Casimir bounds for Mn₈Fe₄ as a polyhedron of 4 triangles, 2 quadrilaterals and 4 pentagons

Sites 1, 7, 8, 11 are Fe³⁺ (s = 5/2); sites 2…6, 9, 10, 12 are Mn³⁺ (s = 2). H = Σ J Sᵢ·Sⱼ over 20 bonds (model values, cm⁻¹):
J = 60 on 8–11
J = 20 on 1–2, 1–5, 2–8, 3–4, 3–11, 4–5, 4–11, 6–7, 6–12, 7–9, 8–9, 10–11, 10–12, 11–12
J = 10 on 1–8, 7–8
J = 6 on 2–3, 5–6, 9–10
Bound E₀, the lowest of its 5.1×10⁸ energies, by splitting H into solvable pieces.

Bounds, including those in the coupled state's steps, are rounded outwards (lower ones down, upper ones up). Gaps, the slack and its shares come from the printed numbers.

If H is a sum of pieces, E₀ is at least the sum of their lowest eigenvalues. S(A) sums the spins on the sites A, so S(A)² = Σ s(s+1) + 2Σ Sᵢ·Sⱼ. Two such spins of sizes a and b, coupled to c (written a ⊗ b → c), have S(A)·S(B) = [c(c+1) − a(a+1) − b(b+1)]/2. Images are under (1 7)(2 9)(3 10)(4 12)(5 6).

Minimizing each bond, E₀ ≥ −10×20×2×(5/2 + 1) − 2×10×(5/2)×(5/2 + 1) − 3×6×2×(2 + 1) − 4×20×2×(2 + 1) − 60×(5/2)×(5/2 + 1) = −2688. That would need S₈·S(1,2,7,9,11) = −3×8.75 − 2×7 = −40.25, below its minimum −31.25.

A star is a site with some of its neighbours. A linear program shares the couplings among stars:
  10 S₈·S(1,2,9,11) ≥ −10×(5/2)×(9 + 1) = −250; likewise S₈·S(2,7,9,11)
  3 S₅·S(1,4,6) ≥ −3×2×(13/2 + 1) = −45; likewise S₆·S(5,7,12)
  20 S₁₁·S(3,8,12) ≥ −20×(5/2)×(13/2 + 1) = −375; likewise S₁₁·S(4,8,10)
  17 S₁·S(2,5) ≥ −17×(5/2)×(4 + 1) = −212.5; likewise S₇·S(6,9)
  3 S₂·S(1,3) ≥ −3×2×(9/2 + 1) = −33; likewise S₉·S(7,10)
  3 S₃·S(2,4) ≥ −3×2×(4 + 1) = −30; likewise S₁₀·S(9,12)
  17 S₄·S(3,5) ≥ −17×2×(4 + 1) = −170; likewise S₁₂·S(6,10)
Pairs in several pieces get their full J: 17 + 3 = 20 on 1–2, 1–5, 3–4, 4–5; 2×3 = 6 on 2–3, 5–6; 2×10 = 20 on 2–8; 2×20 + 2×10 = 60 on 8–11 (and pairs equivalent by symmetry). So E₀ ≥ −2×250 − 2×45 − 2×375 − 2×212.5 − 2×33 − 2×30 − 2×170 = −2231. No weights do better: ⟨Sᵢ·Sⱼ⟩ = −7 on 1–2, 7–9; −5.5 on 1–5, 5–6, 6–7; −6.25 on 1–8, 7–8; −4 on 2–3, 4–5, 6–12, 9–10; −5 on 2–8, 3–11, 4–11, 8–9, 10–11, 11–12; −6 on 3–4, 10–12; −8.75 on 8–11 obeys all such inequalities at this energy. But it makes S(1,2,8)² = 23.5 + 2×(−7 − 6.25 − 5) = −13, below its minimum 0.

Adding triangles:
  6 S₂·S(1,3,8) ≥ −6×2×(7 + 1) = −96; likewise S₉·S(7,8,10)
  3 S₅·S(1,4,6) ≥ −3×2×(13/2 + 1) = −45; likewise S₆·S(5,7,12)
  5 S(1,2,8)² ≥ 0; likewise S(7,8,9)²
  4 S₂·S(1,8) ≥ −4×2×(5 + 1) = −48; likewise S₉·S(7,8)
  10 S(3,4,11)² ≥ 10×(1/2)×(3/2) = 7.5; likewise S(10,11,12)²
  17 S₅·S(1,4) ≥ −17×2×(9/2 + 1) = −187; likewise S₆·S(7,12)
  60 S₈·S₁₁ ≥ −60×(5/2)×(5/2 + 1) = −525
Pairs in several pieces get their full J: 10 + 6 + 4 = 20 on 1–2, 2–8; 17 + 3 = 20 on 1–5, 4–5; 2×3 = 6 on 5–6 (and pairs equivalent by symmetry). Subtract the squares' s(s+1) terms, 50×6 + 40×8.75 = 650. So E₀ ≥ −2×96 − 2×45 − 2×48 + 2×7.5 − 2×187 − 525 − 650 = −1912. Bicliques such as S(2,11)·S(3,8) gain nothing.

S(A)², S(B)² and S(A)·S(B) commute, so mixed pieces are solvable too, bonded or not:
  20 S₂·S(1,8) + 5 S(1,8)² is least at 2 ⊗ 4 → 2: 20×(−10) + 5×20 = −100 [2 images]
  10 S(3,4,11)² ≥ 10×(1/2)×(3/2) = 7.5; likewise S(10,11,12)²
  20 S₅·S(1,4) ≥ −20×2×(9/2 + 1) = −220; likewise S₆·S(7,12)
  6 S₂·S₃ ≥ −6×2×(2 + 1) = −36; likewise S₉·S₁₀
  6 S₅·S₆ ≥ −6×2×(2 + 1) = −36
  60 S₈·S₁₁ ≥ −60×(5/2)×(5/2 + 1) = −525
Subtract the squares' s(s+1) terms, 40×6 + 40×8.75 = 590. So E₀ ≥ −2×100 + 2×7.5 − 2×220 − 2×36 − 36 − 525 − 590 = −1848.

Any state's mean energy bounds E₀ from above. A collinear state with 2, 5, 6, 9, 11 down frustrates 1–8, 3–4, 5–6, 7–8, 10–12 and gives −375 − 10×100 − 2×80 − 2×24 + 24 + 2×62.5 + 2×80 = −1274. In a coupled state Sᵢ acts as gᵢS(A) (projection theorem), with g = 1 at first. Joining A to B adds the energy K times the product S(A)·S(B), where K = Σ J gᵢgⱼ over the bonds between them:
  Align S(1,4) to 9/2: g = 4/9 for s = 2 and 5/9 for s = 5/2.
  Align S(2,9,11) to 13/2: g = 4/13 for s = 2 and 5/13 for s = 5/2.
  Align S(7,12) to 9/2: g = 4/9 for s = 2 and 5/9 for s = 5/2.
  S₆ with S(7,12), 2 ⊗ 9/2 → 5/2: product (8.75 − 6 − 24.75)/2 = −11, K = 20×(5/9) + 20×(4/9) = 20, energy −220; g scales by (6 − 11)/8.75 = −4/7 and 11/7.
  S(1,4) with S₅, 9/2 ⊗ 2 → 5/2: product (8.75 − 24.75 − 6)/2 = −11, K = 20×(5/9) + 20×(4/9) = 20, energy −220; g scales by (24.75 − 11)/8.75 = 11/7 and −4/7.
  S(1,4,5) with S₁₀, 5/2 ⊗ 2 → 9/2: product (24.75 − 8.75 − 6)/2 = 5, K = 0, energy 0; g scales by (8.75 + 5)/24.75 = 5/9 and 4/9.
  S₃ with S(6,7,12), 2 ⊗ 5/2 → 9/2: product (24.75 − 6 − 8.75)/2 = 5, K = 0, energy 0; g scales by (6 + 5)/24.75 = 4/9 and 5/9.
  S(1,4,5,10) with S(3,6,7,12), 9/2 ⊗ 9/2 → 6: product (42 − 24.75 − 24.75)/2 = −3.75, K = 2×20×(220/567)×(4/9) + 6×(−20/63)×(−20/63) > 7.502, energy < −28.13; g scales by 1/2 and 1/2.
  S(2,9,11) with S₈, 13/2 ⊗ 5/2 → 4: product (20 − 48.75 − 8.75)/2 = −18.75, K = 2×20×(4/13) + 60×(5/13) = 460/13, energy −8625/13; g scales by (48.75 − 18.75)/20 = 3/2 and −1/2.
  S(1,3…7,10,12) with S(2,8,9,11), 6 ⊗ 4 → 2: product (6 − 42 − 20)/2 = −28, K = 2×20×(275/1134)×(6/13) + 2×10×(−1/2)×(275/1134) + 2×6×(2/9)×(6/13) + 2×20×(2/9)×(15/26) + 2×20×(110/567)×(15/26) > 12.8879, energy < −360.86.
So E₀ ≤ −2×220 − 28.13 − 8625/13 − 360.86 < −1492.4, with S = 2.

method | certified E₀ | relative gap to −1572.3
20 bonds | ≥ −2688.0 | 71%
+ 92 stars | ≥ −2231.0 | 42%
+ 4 triangles | ≥ −1912.0 | 22%
+ 2 bicliques | ≥ −1912.0 | 22%
10 pieces as above | ≥ −1848.0 | 18%
best mixed pieces found on pairs, ≤ 6 connected sites, stars or bicliques (2 s) | ≥ −1724.5 | 9.7%
SDP, ⟨O†O⟩ ≥ 0 for O linear in the spins (36 moments, <0.1 s) | ≥ −1929.0 | 23%
SDP, O quadratic (1167 moments, 1 s) | ≥ −1591.6 | 1.2%
collinear | ≤ −1274.0 | 19%
coupled | ≤ −1492.4 | 5.1%
matrix-product state (80 multiplets kept, S = 2, 5 s) | ≤ −1572.3 | 0

Uncertified ⟨Sᵢ·Sⱼ⟩, averaged over images, in the matrix-product state (coupled state in brackets): −5.14 (−3.13) on 1–2, −5.97 (−6.11) on 1–5, 2.74 (3.40) on 1–8, −1.96 (−2.87) on 2–3, −4.68 (−5.77) on 2–8, −1.86 (−0.65) on 3–4, −3.90 (−3.59) on 3–11, −4.67 (−4.89) on 4–5, −2.03 (−3.13) on 4–11, −2.01 (−0.38) on 5–6, −7.69 (−7.21) on 8–11. The last split's slack, −1572.3 + 1848 = 275.7, divides among its pieces by how far their means in that state (from unrounded correlations) exceed their minima:
piece | mean | minimum | share with images
10 S(3,4,11)² | 52 | 7.5 | 32%
60 S₈·S₁₁ | −461 | −525 | 23%
6 S₂·S₃ | −12 | −36 | 17%
20 S₂·S(1,8) + 5 S(1,8)² | −81.5 | −100 | 13%
6 S₅·S₆ | −12 | −36 | 9%
20 S₅·S(1,4) | −213.0 | −220 | 5%
Rounding makes the shares total 99%.